Temple's bound for an excited level of H₈⁷⁺ as a piece of the diamond lattice

Nuclei 1–8, each of charge 1, are fixed at (0,2,3), (1,3,2), (2,0,3), (2,2,1), (3,1,2), (3,3,0), (4,2,3) and (5,3,2), in units of 2.5/√3. An electron in ℝ³, at distances r₁, …, r₈ from them, has H = −½Δ − 1/r₁ − … − 1/r₈ in atomic units. We enclose the lowest level E that transforms like x under C₂, about the centroid, from a trial function's mean ⟨H⟩ and variance σ².

Bounds are rounded outwards (lower ones down, upper ones up), and gaps come from the printed numbers. Each basis's ⟨H⟩ and Eckart's numerator are rounded up, and ρ and Eckart's denominator down.

The point group C₂ makes the sites within {1,8}, {2,7}, {3,6} and {4,5} equivalent. The distances, which the sums use unrounded, are
site | to 1 | to 2 | to 3 | to 4 | to 5 | to 6 | to 7 | to 8 | others' charge/distance, summed
1 | 0 | 2.5 | 4.08 | 4.08 | 4.79 | 6.29 | 5.77 | 7.5 | 1.56
2 | 2.5 | 0 | 4.79 | 2.5 | 4.08 | 4.08 | 4.79 | 5.77 | 1.88
3 | 4.08 | 4.79 | 0 | 4.08 | 2.5 | 6.29 | 4.08 | 6.29 | 1.66
4 | 4.08 | 2.5 | 4.08 | 0 | 2.5 | 2.5 | 4.08 | 4.79 | 2.14

All trial functions below have E's symmetry. If ρ is at most the next level of that symmetry, then ⟨(H−E)(H−ρ)⟩ ≥ 0, so E ≥ ⟨H⟩ − σ²/(ρ − ⟨H⟩) once ⟨H⟩ < ρ. Birman–Schwinger with N Sturmian shells on each of the 8 sites and a bounded tail certifies these floors under the first three such levels:
N | lowest | second | third | time
2 | −5.57 | −5.56 | −5.56 | 20 ms
4 | −3.07 | −3.00 | −2.93 | 30 ms
6 | −2.62 | −2.46 | −2.26 | 0.1 s
8 | −2.56 | −2.38 | −2.11 | 0.8 s
9 | −2.545 | −2.364 | −2.085 | 1.5 s
So take ρ = −2.37.

As a first trial function u, add up
e^(−1.2rᵢ²) for i = 1, and its negative for i = 8;
e^(−0.15rᵢ²) + 6e^(−1.2rᵢ²) for i = 2, and its negative for i = 7;
−2e^(−1.2rᵢ²) for i = 3, and its negative for i = 6;
5e^(−0.15rᵢ²) + 10e^(−1.2rᵢ²) for i = 4, and its negative for i = 5.
With T = −½Δ and V = T − H, normalized u has ⟨T⟩ = 0.6625, ⟨V⟩ = 3.0805, ‖Tu‖² = 1.267, 2⟨Tu,Vu⟩ = 5.573 and ⟨V²⟩ = 10.707. So ⟨H⟩ is in [−2.4181, −2.4180] and σ² = ‖Hu‖² − ⟨H⟩² ≈ 1.267 − 5.573 + 10.707 − 5.847, from unrounded integrals, is at most 0.554, which gives E ≥ −2.4181 − 0.554/0.048 ≥ −14.0.

Now give each site Gaussians with exponents 0.012×2.5ʲ, j = 0–32 for s, 0–16 for p, 0–7 for d and 2–5 for f, and keep their combinations of that symmetry; the interval integrals take 35 s. Temple uses the Ritz vector, and Lehmann's bound is Temple's maximized over the basis, which grows in j or in angular momentum, whichever gives the smaller σ². The split is the percentage of σ² within 0.1 of a site, from 0.1 to 1, and beyond 1 (uncertified).
basis | size | ⟨H⟩ | σ² ≤ | split | Temple | Lehmann | its gap/(−E)
s, j≤4 | 20 | −2.454 | 0.435 | 35/52/13 | −7.64 | −7.40 | 196%
s, j≤7 | 32 | −2.499 | 0.276 | 75/16/9 | −4.64 | −4.41 | 76%
s, j≤11 | 48 | −2.500 | 0.0853 | 56/15/29 | −3.16 | −3.10 | 24%
s, j≤16 | 68 | −2.500 | 0.0435 | 13/30/57 | −2.84 | −2.80 | 12%
sp, j≤16 | 272 | −2.5251 | 0.00686 | 67/10/23 | −2.570 | −2.567 | 1.7%
sp, j≤21 | 292 | −2.5251 | 0.00291 | 21/23/56 | −2.544 | −2.540 | 0.59%
spd, j≤21 | 452 | −2.52586 | 0.000653 | 71/8/21 | −2.5301 | −2.5299 | 0.16%
spd, j≤26 | 472 | −2.52586 | 0.000241 | 21/23/56 | −2.5275 | −2.5273 | 0.057%
spdf, j≤26 | 584 | −2.525895 | 6.96×10⁻⁵ | 71/12/17 | −2.52635 | −2.52630 | 0.016%
spdf, j≤32 | 608 | −2.525895 | 2.57×10⁻⁵ | 20/33/47 | −2.52606 | −2.52602 | 0.0049%
In the last row Temple's bound is 2.57×10⁻⁵/0.156 ≈ 0.00016 under ⟨H⟩, and beats the Sturmian floor −2.545.

Raising the top exponent from 7.3 to 286 divides σ² by 3.2 and lifts Temple's bound by 1.5, while the unrounded ⟨H⟩ moves by 0.002. A missing cusp costs variance in proportion to (charge × ψ)² at the site. The best ψ has |ψ| = 0.060 at {1,8}, |ψ| = 0.26 at {2,7}, |ψ| = 0.097 at {3,6} and |ψ| = 0.36 at {4,5}, which, counting every site, predicts shares of 2%, 32%, 4% and 62%; within 0.1 of the sites, the row s, j≤7 has 1%, 29%, 5% and 65%.

Leaving out some of the 608 functions moves the two unrounded bounds as follows:
left out | ⟨H⟩ rises by | Lehmann falls by
j>11 | 5.7×10⁻⁶ | 0.26
exponents up to 0.03 | 3.8×10⁻⁸ | 2.1×10⁻⁶
p | 0.00099 | 0.032
d | 0.00027 | 0.0064
f | 2.9×10⁻⁵ | 0.00096
those on {1,8} | 0.0012 | 0.0042
those on {2,7} | 0.020 | 0.055
those on {3,6} | 0.0028 | 0.0069
those on {4,5} | 0.040 | 0.28

The second level's floor from N = 4, −3.00, is under E itself and can't serve as ρ. With ρ = −2.46 from N = 6, Temple's last gap would be 0.00039 in place of 0.00016. Lehmann's method with two levels under ρ = −2.09 gives E ≥ −2.52594. Its floor for the second level of this symmetry, with the second Ritz value, puts that level in [−2.34351, −2.34332], which is [0.18238, 0.18262] above E. By Eckart's inequality, at most (⟨H⟩ − E)/(ρ − E) ≤ 4.5×10⁻⁵/0.155 ≤ 0.00030 of the last Ritz vector's squared norm lies outside the true state. Altogether −2.52594 ≤ E ≤ −2.525895.